Weighted clusters for the spin-1/2 Heisenberg model on a modulated body-centred cubic lattice, J = (0.2, −0.2, 1, 0.3)

Spins 1/2 sit on an infinite body-centred cubic lattice with a periodic pattern of couplings. Its 3D cell has four sites (A1 to A4), and A1(1,0,0) is A1 shifted by (1,0,0) cells. Each cell's 16 bonds form four symmetry classes:
class 1, J₁ = 0.2: A1–A1(1,0,0), A2–A2(1,0,0), A3–A3(0,1,0), A4–A4(0,1,0) (making chains)
class 2, J₂ = −0.2: A1–A4, A1–A4(1,1,0), A2–A3, A2–A3(1,1,0) (making chains)
class 3, J₃ = 1: A1–A2, A1–A2(1,1,0), A3–A4(0,0,1), A3–A4(−1,−1,1) (making chains)
class 4, J₄ = 0.3: A1–A1(0,1,0), A2–A2(0,1,0), A3–A3(1,0,0), A4–A4(1,0,0) (making chains)
H = Σ J Sᵢ·Sⱼ counts each bond once, with ħ = 1. Bound the ground-state energy per site, e.

Bounds are rounded outwards (lower ones down, upper ones up). Unless stated otherwise, gaps and percentages come from the printed numbers.

Let c₁, c₂, c₃, c₄ be the means of ⟨S·S⟩ over each class. Then e = 0.2 c₁ − 0.2 c₂ + c₃ + 0.3 c₄. Adding angular momenta shows −c₂ ≥ −1/4 on a bond, c₁ + 2c₃ ≥ −5/4 on a three-arm star (A1, A2, A1(1,0,0), A2(1,1,0)) and 2c₃ + c₄ ≥ −5/4 on a three-arm star (A1, A2, A1(0,1,0), A2(1,1,0)). Multiplying by 0.2, 0.2 and 0.3 and summing gives e ≥ −0.6750.

Any state bounds e from above. These repeat a unit along the given cell vectors, perhaps with commuting or disjoint gates on top, so that interval arithmetic can evaluate them on the infinite lattice.
optimized unit | repeated by | e ≤
eight unentangled spins | (1,1,0) (1,−1,0) (0,0,1) | −0.425 + 10⁻⁶
eight spins with 32 commuting gates exp(−iθSᶻSᶻ), one a bond, in local axes | (1,1,0) (1,−1,0) (0,0,1) | −0.5256
two 12-site clusters | (2,0,0) (1,3,0) (0,0,1) | −0.5129
two 12-site clusters joined by five 4-site gates | (2,0,0) (1,3,0) (0,0,1) | −0.5302

For Anderson's cluster bound, spread one cell's total couplings, 0.8 for c₁, −0.8 for c₂, 4 for c₃ and 1.2 for c₄, over the matching terms in a cluster, to make an operator W. Averaged over its symmetry copies, ⟨W⟩ = 4e in the ground state, so e ≥ λ/4 for its lowest eigenvalue λ. The weights can be tuned, and other terms added with weights that cancel over equivalent places, since neither changes that average. These are six of 48 clusters tried with tuned weights, each the best trade-off of bound and simplicity in its size range, except IV, picked as a weaker contrast:
I, a square with three of its 20 neighbours: A1, A2, A2(1,0,0), A2(1,1,0), A1(0,−1,0), A1(1,0,0), A3(1,1,0)
II, a square with five of its 20 neighbours: A1, A2, A2(1,0,0), A2(1,1,0), A1(0,−1,0), A1(1,0,0), A2(0,1,0), A3(1,1,0), A1(0,1,0)
III, a square with seven of its 20 neighbours: A1, A2, A2(1,0,0), A2(1,1,0), A1(0,−1,0), A2(0,1,0), A1(−1,−1,0), A1(−1,0,0), A1(1,0,0), A3(1,1,0), A1(0,1,0)
IV, a square with eight of its 20 neighbours: A1, A4, A4(0,1,0), A1(−1,0,0), A1(0,1,0), A4(−1,0,0), A1(−1,−1,0), A4(1,1,0), A2, A2(0,1,0), A3(0,1,−1), A3(1,1,−1)
V, A1 with its eight neighbours and four further sites: A1, A1(0,1,0), A1(0,−1,0), A1(1,0,0), A1(−1,0,0), A2, A2(1,1,0), A2(1,0,0), A2(0,1,0), A4, A4(1,1,0), A1(1,1,0), A1(−1,−1,0)
VI, a square with twelve of its 20 neighbours: A1, A4, A4(0,1,0), A1(−1,0,0), A1(0,1,0), A4(−1,0,0), A1(−1,−1,0), A4(1,1,0), A1(0,−1,0), A4(1,0,0), A1(−1,1,0), A4(−1,1,0), A2, A2(0,1,0), A3(0,1,−1), A3(1,1,−1)

The table has certified lower bounds on e, with the number of free weights in brackets. The gap is from a row's best bound to the best trial state's energy, relative to that energy's magnitude, 0.5302.
cluster | sites | bonds by class | equal weights | tuned weights | added pair terms | added four-site terms | gap | seconds
I | 7 | 2+2+4+2 | −0.6268 | −0.6256 (6) | −0.6212 (9) | −0.6209 (28) | 17% | 0.2
II | 9 | 3+2+5+4 | −0.6513 | −0.6135 (10) | −0.6005 (20) | −0.5993 (152) | 13% | 11
III | 11 | 5+2+7+5 | −0.6196 | −0.5941 (15) | −0.5890 (34) | not run | 11% | 1
IV | 12 | 2+6+8+6 | −0.6800 | −0.6580 (3) | −0.6577 (4) | −0.6577 (5) | 24% | 0.6
V | 13 | 6+4+8+6 | −0.6248 | −0.5862 (8) | −0.5835 (18) | not run | 10% | 2
VI | 16 | 6+8+8+10 | −0.6655 | −0.6401 (6) | −0.6334 (12) | not run | 19% | 23
On V, tuned weights close 41% of the gap from −0.6248 and added pair terms 2.9%. The 11 sites of III beat the 12 of IV by 0.0687.

Number the sites of V from 1 to 13. Each row's terms share its weight evenly.
for | terms | equal weight | mean in a ground state of that W | tuned weight
c₁ | 1–4, 1–5 | 4/15 | −0.258 | 0.56
c₁ | 2–12, 3–13 | 4/15 | −0.256 | −0.02
c₁ | 6–8, 7–9 | 4/15 | −0.172 | 0.26
c₂ | 1–10, 1–11 | −0.4 | 0.217 | −1.22
c₂ | 10–13, 11–12 | −0.4 | 0.204 | 0.42
c₃ | 1–6, 1–7 | 1 | −0.355 | 2.8
c₃ | 2–9, 3–8 | 1 | −0.476 | 0.22
c₃ | 4–8, 5–9 | 1 | −0.474 | 0.19
c₃ | 6–13, 7–12 | 1 | −0.523 | 0.79
c₄ | 1–2, 1–3 | 0.4 | −0.284 | 0.82
c₄ | 4–12, 5–13 | 0.4 | −0.311 | 0
c₄ | 6–9, 7–8 | 0.4 | −0.204 | 0.38
Equal weights let c₃ be −0.523 on 6–13 but −0.355 on the equivalent 1–6. Tuning gives these two terms the weights 0.40 and 1.4, and both means become −0.415 in a mixture of the tuned W's lowest states. For total Sᶻ = 1/2, 3/2, 5/2, 7/2, 9/2, W's lowest levels are −2.3451, −2.3054, −2.1545, −1.9653, −1.6934, and no other sector goes below the least of them. With these rounded weights, interval Cholesky factorization proves W ≥ −2.3452, so e ≥ −0.5863. The table's −0.5862 comes from a separate certificate, with the weights tuned to seven decimals.

That optimum still tells apart operators that the lattice makes equivalent. Added terms equalize the sets (a) and (b) in turn, each the best of up to four tried, using four of the ten further free weights.
set | added terms | mean just before its turn | weight
(a) | S·S on 1–12, 1–13 | 0.219 | −0.259
(a) | S·S on 2–5, 3–4 | 0.250 | 0.287
(a) | S·S on 6–7 | 0.223 | −0.045
(a) | S·S on 10–11 | 0.250 | 0.017
(b) | S·S on 2–4, 3–5 | 0.221 | 0.231
(b) | S·S on 8–9 | 0.203 | −0.231
The twelve earlier weights are now 0.622, −0.037, 0.215, −1.206, 0.406, 2.747, 0.302, 0.269, 0.682, 0.857, −0.032, 0.375. With this rounding, W ≥ −2.3344, so e ≥ −0.5836, a gain of 0.0027. With unrounded weights, the two steps bring 83% and 17% of the gain. The table's −0.5835 comes from a separate certificate, with all 18 free weights tuned to seven decimals.

The best lower bound is the table's entry for V with added pair terms, whose certificate isn't printed. So −0.5835 ≤ e ≤ −0.5302, which is 0.1052 to 0.1585 below the unentangled state's −0.425. Quantum Monte Carlo on 1600 sites at temperature 1/40 gives an uncertified −0.5397 ± 0.0001, 82% of the way from the lower bound to the upper.
uncertified mean | optimum of cluster V | best trial state | difference × coefficient in e
c₁ | −0.2409 | −0.1901 | 0.0102
c₂ | 0.2074 | 0.1716 | 0.0072
c₃ | −0.4155 | −0.3959 | 0.0196
c₄ | −0.2610 | −0.2067 | 0.0163
The last column adds up to 0.0533, which is cluster V's gap.

Retuning cluster V, without added terms, at other values of J₁ gives these bounds, beside its uncertified means:
J₁ | e ≥ | c₁ | c₂ | c₃ | c₄
−0.4 | −0.5225 | 0.10 | 0.17 | −0.43 | −0.07
−0.2 | −0.5155 | −0.06 | 0.18 | −0.43 | −0.20
0 | −0.5423 | −0.19 | 0.19 | −0.43 | −0.25
0.4 | −0.6396 | −0.29 | 0.23 | −0.40 | −0.27
0.6 | −0.7007 | −0.32 | 0.23 | −0.38 | −0.26
1 | −0.8407 | −0.37 | 0.24 | −0.35 | −0.25
Used as a trial state at another J₁, the original ground state has energy e + (c₁)(J₁ − 0.2), which can't be below that row's bound. Since e ≤ −0.5302, J₁ = 1 gives c₁ ≥ (−0.8407 + 0.5302)/0.8 ≥ −0.389 and J₁ = −0.2 gives c₁ ≤ (−0.5155 + 0.5302)/(−0.4) ≤ −0.036.